Three qubits on a chain with XY exchange, and one mode with transverse coupling

With Pauli matrices X, Y, Z and an untruncated oscillator a, in units of a's quantum,
H = 0.5(Z₁ + Z₂ + Z₃) + 0.5(X₁X₂ + Y₁Y₂ + X₂X₃ + Y₂Y₃) + a†a + (0.5(X₁ + X₃) − X₂)(a + a†).
Bound the ground energy E from below, by sums of squares and by constraints on the ground state's moments.

Bounds are rounded outwards (lower ones down, upper ones up). Gaps and percentages come from the printed numbers, unless stated otherwise.

H is real and commutes with Z₁Z₂Z₃(−1)^(a†a) and the relabelling (3 → 1, 1 → 3). A Ritz state with up to 20 quanta gives E ≤ −5.16831, which is S ≈ 3.25 below the uncoupled level at −1.914. Dropping the square A†A with A = 0.5(X₁ + X₃) − X₂ + a leaves −1.5 + 0.5(Z₁ + Z₂ + Z₃) + 1.5(X₁X₂ + X₂X₃) + 0.5(Y₁Y₂ − X₁X₃ + Y₂Y₃), so E ≥ −5.4434, a gap of 0.085 S.

Any other squares A†A may be dropped too, if what remains acts on the qubits alone. Letting A combine a, a† and qubit operators of the same symmetry gives −5.2175, closing 82% of that gap. Further terms in A, the best pair first, with the runners-up in brackets:
X₁X₃a and X₁X₃a†: −5.1873, 93% closed (in their place, the pair with Z₁Z₂Z₃a would reach about −5.1880 and that with Y₁Z₂Y₃a −5.1890).
Y₁Z₂Y₃a and Y₁Z₂Y₃a†: −5.1801, 96% closed (in their place, the pair with Z₁Z₂Z₃a would reach about −5.1801 and that with (Y₁Y₂Z₃a + Z₁Y₂Y₃a) −5.1819).
Z₁Z₂Z₃a and Z₁Z₂Z₃a†: −5.1775, 97% closed (in their place, the pair with (Y₁Y₂Z₃a + Z₁Y₂Y₃a) would reach about −5.1776 and that with Z₂a −5.1797).

Pruned and rounded, such a certificate is H = R + Σ Qᵢⱼvᵢ†vⱼ, with Q positive semidefinite and given by its lower triangle:
v = (X₁ + X₃, X₂, i(Y₁Z₂ + Z₂Y₃), i(Z₁Y₂ + Y₂Z₃), X₁X₂X₃, i(X₁X₂Y₃ + Y₁X₂X₃), a, a†, X₁X₃a, X₁X₃a†),
Q = [0.3; −0.462, 1.018; −0.129, 0.304, 0.109; −0.079, 0.199, 0.076, 0.056; 0.06, −0.035, 0.057, 0.059, 0.271; 0.057, −0.147, −0.057, −0.042, −0.047, 0.033; 0.252, −0.502, −0.153, −0.103, 0.002, 0.076, 0.268; 0.218, −0.473, −0.153, −0.103, −0.028, 0.076, 0.232, 0.235; 0.249, −0.445, −0.153, −0.102, −0.053, 0.076, 0.232, 0.232, 0.265; −0.219, 0.471, 0.153, 0.102, 0.028, −0.076, −0.232, −0.232, −0.232, 0.232].
Expanding reproduces H's terms with oscillators, for example:
X₁a: 0.252 + 0.218 + 0.249 − 0.219 = 0.5
X₂a: −0.502 − 0.473 − 0.053 + 0.028 = −1
a†a: 0.268 + 0.235 + 0.265 + 0.232 = 1
iY₁Z₂a: 0.153 − 0.153 = 0
Z₁X₂a: −0.076 + 0.076 = 0
iZ₁Y₂a: 0.103 − 0.103 = 0
X₁X₂X₃a: −0.445 + 0.471 + 0.002 − 0.028 = 0
iX₁X₂Y₃a: −0.076 + 0.076 = 0
X₁Y₂Y₃a: −0.102 + 0.102 = 0
X₁Z₂Z₃a: 0.153 − 0.153 = 0
What remains is R = −2.752 + 0.406(Z₁ + Z₃) + 0.5Z₂ + 1.152(X₁X₂ + X₂X₃) + 0.05(Y₁Y₂ + Y₂Y₃) + 0.14(Z₁Z₂ + Z₂Z₃) − 0.066X₁X₃ − 0.218Y₁Y₃ − 0.178Z₁Z₃ + 0.114(X₁X₂Z₃ + Y₁Y₂Z₃ + Z₁X₂X₃ + Z₁Y₂Y₃) − 0.168(X₁Z₂X₃ − Y₁Z₂Y₃), whose lowest eigenvalue gives E ≥ −5.226. This short version closes 79% of the first gap.

Allowing every A that is linear in the oscillator is the same as minimizing ⟨H⟩ over moments of degree 2 with all ⟨A†A⟩ ≥ 0, and gives −5.1762. An eigenstate also has ⟨[H, O]⟩ = 0, which that optimum violates. Of the most violated cases, these four gain most, with shares from unrounded bounds:
[H, Z₁X₂a] = Z₁ − 0.5iY₁X₂ − 0.5Z₁X₂X₃ − iY₁a − Z₁X₂a + iZ₁Y₂a − iZ₁Z₂Y₃a − i(Y₁X₂a² + Y₁X₂a†a) has the mean 0.19. Imposed alone, it closes 44% of what is left.
[H, X₁Z₃a] = −0.5Z₃ − 0.5iX₁Y₃ + X₁X₂Z₃ − X₁Z₃a + iY₁Z₃a − i(X₁X₂Y₃a − X₁Y₂X₃a + Z₁Y₂Z₃a) − i(X₁Y₃a² + X₁Y₃a†a) has the mean −0.18. Imposed alone, it closes 43% of what is left.
[H, X₁Y₂Y₃a] = −0.5Y₂Y₃ + 0.5iX₁Y₂Z₃ − iX₁Z₂Y₃ − i(Z₁Y₃a − Z₂Y₃a) − i(X₁X₂Y₃a + X₁Y₂X₃a − Y₁Y₂Y₃a) − X₁Y₂Y₃a + i(X₁Y₂Z₃a² + X₁Y₂Z₃a†a) − 2i(X₁Z₂Y₃a² + X₁Z₂Y₃a†a) has the mean −0.20. Imposed alone, it closes 32% of what is left.
[H, X₁Z₂Z₃a] = −0.5Z₂Z₃ + iX₁Y₂Z₃ − 0.5iX₁Z₂Y₃ − iY₂Z₃a − X₁Z₂Z₃a + iY₁Z₂Z₃a + 2i(X₁Y₂Z₃a² + X₁Y₂Z₃a†a) − i(X₁Z₂Y₃a² + X₁Z₂Y₃a†a) has the mean −0.17. Imposed alone, it closes 26% of what is left.
A ground state has ⟨O†[H, O]⟩ ≥ 0 as well, since O cannot lower its energy. One case limits the fourth moment:
O = a²: ⟨X₁a†²a + X₃a†²a − 2X₂a†²a + 2a†²a²⟩ ≤ 0.

In the table O runs over the products whose commutator fits the degree, and ⟨Oᵢ†[H, Oⱼ]⟩ is a positive matrix. A row keeps the bound from a subset of its constraints if that came out higher.
constraints | moments | lower bound | gap/S | time
degree 2: squares | 67 | −5.1762 | 0.0024 | 20 ms
and [H, O] | 67 | −5.16908 | 2.4e-4 | 30 ms
and O†[H, O] | 67 | −5.16908* | 2.4e-4 | 0.2 s
degree 4: squares alone | 161 | −5.1762 | 0.0024 | 0.2 s
and O†[H, O] for O = a² | 161 | −5.1707 | 7.4e-4 | 0.1 s
and [H, O] | 161 | −5.16874 | 1.3e-4 | 0.1 s
and O†[H, O] | 161 | −5.16874* | 1.3e-4 | 3 s
*Proved, but the solver was too inaccurate to tell whether these constraints give more.
Squares of degree 4 alone gain nothing, as their quartic terms cannot cancel. The solver's residuals are bounded with the ground state's ‖aᵏψ‖ ≤ 2ᵏ, which follows from taking those powers for O. Maximizing ⟨H⟩ under the last row's constraints gives E ≤ −5.1662 with no trial state.

With ⟨H⟩ held below the Ritz bound, the sixth row encloses these moments of the equal mixture of ground states:
moment | first row's optimum (uncertified) | proved
⟨Z₁⟩ | −0.207 | [−0.205, −0.203]
⟨Z₂⟩ | −0.094 | [−0.1009, −0.1000]
⟨X₁X₂⟩ | −0.969 | [−0.9680, −0.9672]
⟨Y₁Y₂⟩ | −0.093 | [−0.083, −0.080]
⟨X₁a⟩ | −1.909 | [−1.918, −1.911]
⟨X₂a⟩ | 1.936 | [1.935, 1.942]
⟨a²⟩ | 3.845 | [3.84, 3.86]
⟨a†a⟩ | 3.830 | [3.83, 3.86]